Exact dimer ground states of a spin-½ chain with two dimers per cell

Each cell n ∈ ℤ has spins aₙ, bₙ, cₙ and dₙ of length ½ (ħ = 1), in that order. With Tₙ = aₙ + bₙ and Uₙ = cₙ + dₙ,

H = D + λV, D = Σₙ [0.5 Tₙ² + Uₙ²], V = Σₙ [bₙ·Tₙ₊₁ − dₙ·Tₙ].

Singlets on these dimers have energy 0. Bracket the range −λ₋ ≤ λ ≤ λ₊ in which no state is lower.

Bounds are rounded outwards (lower ones down, upper ones up), but values after ≈ are rounded to the nearest. Percentages come from the printed bounds.

If C is a spin, or a sum of spins, outside a dimer of total spin T, and has length at most ℓ, then −r T²/2 ≤ C·T ≤ ℓ T²/2, with r = 1 for ℓ = ½ and ℓ + 1 otherwise, the triplet being the worst case. H ≥ 0 as long as each dimer's term in D pays for its terms in λV.

For λ > 0, the terms of V, grouped by dimer, obey bₙ₋₁·Tₙ − dₙ·Tₙ ≥ −(1 + 1/2) Tₙ²/2, so λ₊ ≥ 2/3. H is also the sum of the translates of

0.075 T₁² + 0.425 T₂² + U₁² + λ[b₁·T₂ − d₁·T₁],

which on a₁…b₂ first turns negative at |λ| = 0.8685 for total spin 0, 0.8683 for 1 and 2.2904 for 2 (and no sooner for any other), so λ₊ ≥ 0.868.

Any state with ⟨λV⟩ < 0 wins once |λ| > ⟨D⟩/|⟨V⟩|. Trial states that gained little or nothing are left out. As a product state that repeats every cell, couple b₁ with a₂ to a singlet, so that ⟨b₁·a₂⟩ = −3/4; likewise c₁ with d₁. Per cell this has ⟨D⟩ = 3/4 and ⟨V⟩ = −3/4, so λ₊ ≤ 1. Matrix-product states of bond dimension χ give λ₊ ≤ 0.89197/0.96387 ≤ 0.9255 (χ = 4), 0.83565/0.94535 ≤ 0.884 (χ = 8) and 0.80884/0.91604 ≤ 0.883 (χ = 16). Sharing each term among its copies in a cluster, equally or optimally, gives these lower bounds on λ₊:

best cluster tried of each length | equal shares | optimized | short of 0.883 by | time
a₁…b₂ | 0.737 | 0.868 | 1.7% | 0.03 s
b₁…d₂ | 0.820 | 0.869 | 1.6% | 0.03 s
a₁…d₂ | 0.715 | 0.8752 | 0.88% | 0.04 s
a₁…a₃ | 0.715 | 0.8752 | 0.88% | 0.07 s
a₁…b₃ | 0.790 | 0.8772 | 0.66% | 0.2 s
a₁…c₃ | 0.790 | 0.8772 | 0.66% | 0.8 s
a₁…d₃ | 0.769 | 0.8796 | 0.39% | 4 s

So 0.8796 ≤ λ₊ ≤ 0.883. The lower bound comes from the row a₁…d₃, and the upper from the state with χ = 16, by separate certificates that are not printed.

For λ < 0, the terms of −V, grouped by dimer, obey dₙ·Tₙ − bₙ₋₁·Tₙ ≥ −(1 + 1/2) Tₙ²/2, so λ₋ ≥ 2/3. H is also the sum of the translates of

0.21 T₁² + 0.29 T₂² + U₁² + λ[b₁·T₂ − d₁·T₁],

which on a₁…b₂ first turns negative at |λ| = 2.4200 for total spin 0, 1.2244 for 1 and 1.2292 for 2 (and no sooner for any other), so λ₋ ≥ 1.224.

As a product state that repeats every cell, couple a₁ + c₁ (spin 1) with d₁ to total spin ½, pointing up, so that, for example, ⟨a₁·d₁⟩ = −1/2, ⟨aᶻ₁⟩ = 1/3 and ⟨dᶻ₁⟩ = −1/6; point b₁ up. Per cell this has ⟨D⟩ = 17/12 and ⟨V⟩ = 1, so λ₋ ≤ 17/12 ≈ 1.4167. The best state of a finite run, with singlets elsewhere, gives λ₋ ≤ 1.3875 on a₁…d₂ (total spin 1) and 1.3150 on a₁…d₃ (1). Matrix-product states give λ₋ ≤ 1.4166/1.1184 ≤ 1.2667 (χ = 4) and 1.3175/1.0490 ≤ 1.256 (χ = 8). The shares printed above for a₁…b₂ are rounded, so its optimized bound below is higher. Clusters give these lower bounds on λ₋:

best cluster tried of each length | equal shares | optimized | short of 1.256 by | time
a₁…b₂ | 1.140 | 1.227 | 2.3% | 0.02 s
b₁…d₂ | 1.037 | 1.231 | 2.0% | 0.02 s
a₁…d₂ | 0.988 | 1.241 | 1.2% | 0.04 s
a₁…a₃ | 0.988 | 1.241 | 1.2% | 0.06 s
a₁…b₃ | 1.031 | 1.243 | 1.0% | 0.2 s
b₁…d₃ | 1.112 | 1.245 | 0.88% | 0.6 s
a₁…d₃ | 1.078 | 1.2490 | 0.56% | 3 s

So 1.249 ≤ λ₋ ≤ 1.256. The lower bound comes from the row a₁…d₃, and the upper from the state with χ = 8, by separate certificates that are not printed.